A bound from hypervirial identities for a quadratic-plus-quartic potential in two dimensions

(a) A particle in two dimensions has H = −∇² + V with V = 2r⁴ + r²/4 (ħ²/2m = 1). E₀ is its lowest energy. Bound E₀ from below using only the relations between the moments of an eigenstate.
(b) As in (a), with V = 2r⁴ + 4r².
(c) As in (a), with V = 2r⁴ + 9r².

Bounds are rounded outwards (lower ones down, upper ones up). Gaps and percentages come from the rounded numbers as printed.

(a) The ground state has no node, so work among radial states. Here ∇²ψ = ψ″ + ψ′/r, with weight r.

In an eigenstate the commutator of H with rⁿ⁺¹ d/dr averages to zero. Eliminating ψ′² by the equation of motion leaves E⟨rⁿ⟩ = ⟨rⁿV + rⁿ⁺¹V′/(2n + 2)⟩ − (n³/(4(n + 1)))⟨rⁿ⁻²⟩. A combination of these reads E⟨w⟩ = ⟨wU⟩, and if its weight w(r) is positive then E ≥ inf U.

Here
  n = 0: E = ⟨6r⁴ + r²/2⟩
  n = 2: E⟨r²⟩ = ⟨10r⁶/3 + r⁴/3 − 2/3⟩
  n = 4: E⟨r⁴⟩ = ⟨14r⁸/5 + 3r⁶/10 − 16r²/5⟩
The weight w = r⁴ − 9r²/5 + 1 = (r² − 1)² + r²/5 gives wU = 14r⁸/5 − 57r⁶/10 + 27r⁴/5 − 27r²/10 + 6/5, and
  (5r⁴ − 9r² + 5)(U − 7/6) = 14r⁸ − 57r⁶/2 + 127r⁴/6 − 3r² + 1/6 = (r² − 1)²[14(r² − 2/21)² + 5/126] + 13r⁶/6 + 5r⁴/3 ≥ 0
so E₀ ≥ 7/6 > 1.166.

Upper bound. The mean energy of any trial state is at least E₀. The state ψ = e^(−ar²/2) has ⟨rⁿ⁺²⟩/⟨rⁿ⟩ = (n + 2)/(2a), and kinetic energy a. So ⟨H⟩ = a + 4/a² + 1/(4a), which has a minimum near a = 2.04, and a = 2 gives E₀ ≤ 2 + 1 + 1/8 = 25/8 = 3.125.

So 1.166 ≤ E₀ ≤ 3.125, a gap of 64% of the zero-point energy. Numerically (uncertified) E₀ ≈ 3.0821. On the same scale the lower bound misses it by 62%, and the upper by 1.4%.

(b) Here
  n = 0: E = ⟨6r⁴ + 8r²⟩
  n = 2: E⟨r²⟩ = ⟨10r⁶/3 + 16r⁴/3 − 2/3⟩
  n = 4: E⟨r⁴⟩ = ⟨14r⁸/5 + 24r⁶/5 − 16r²/5⟩
The weight w = r⁴ − 5r²/4 + 1/2 = (r² − 5/8)² + 7/64 gives wU = 14r⁸/5 + 19r⁶/30 − 11r⁴/3 + 4r²/5 + 5/6, and
  (4r⁴ − 5r² + 2)(U − 13/8) = 56r⁸/5 + 38r⁶/15 − 127r⁴/6 + 453r²/40 + 1/12 = r²(r² − 3/4)²(56r²/5 + 58/3) + 23r⁴/15 + 9r²/20 + 1/12 ≥ 0
so E₀ ≥ 13/8 > 1.62.

Upper bound. The state ψ = e^(−ar²/2) has ⟨rⁿ⁺²⟩/⟨rⁿ⟩ = (n + 2)/(2a), and kinetic energy a. So ⟨H⟩ = a + 4/a² + 4/a, which has a minimum near a = 2.65, and a = 5/2 gives E₀ ≤ 5/2 + 16/25 + 8/5 = 237/50 = 4.74.

So 1.62 ≤ E₀ ≤ 4.74, a gap of 66% of the zero-point energy. Numerically (uncertified) E₀ ≈ 4.716. On the same scale the lower bound misses it by 66%, and the upper by 0.51%.

(c) Here
  n = 0: E = ⟨6r⁴ + 18r²⟩
  n = 2: E⟨r²⟩ = ⟨10r⁶/3 + 12r⁴ − 2/3⟩
  n = 4: E⟨r⁴⟩ = ⟨14r⁸/5 + 54r⁶/5 − 16r²/5⟩
The weight w = r⁴ − r² + 1/3 = (r² − 1/2)² + 1/12 gives wU = 14r⁸/5 + 112r⁶/15 − 10r⁴ + 14r²/5 + 2/3, and
  (3r⁴ − 3r² + 1)(U − 2) = 42r⁸/5 + 112r⁶/5 − 36r⁴ + 72r²/5 = r²(r² − 1/2)²(42r²/5 + 114/5) + 8r²(r² − 1)² + 7r⁴/10 + 7r²/10 ≥ 0
so E₀ ≥ 2.

Upper bound. The state ψ = e^(−ar²/2) has ⟨rⁿ⁺²⟩/⟨rⁿ⟩ = (n + 2)/(2a), and kinetic energy a. So ⟨H⟩ = a + 4/a² + 9/a, which has a minimum near a = 3.37, and a = 7/2 gives E₀ ≤ 7/2 + 16/49 + 18/7 = 627/98 < 6.398.

So 2.000 ≤ E₀ ≤ 6.398, a gap of 69% of the zero-point energy. Numerically (uncertified) E₀ ≈ 6.3887. On the same scale the lower bound misses it by 69%, and the upper by 0.15%.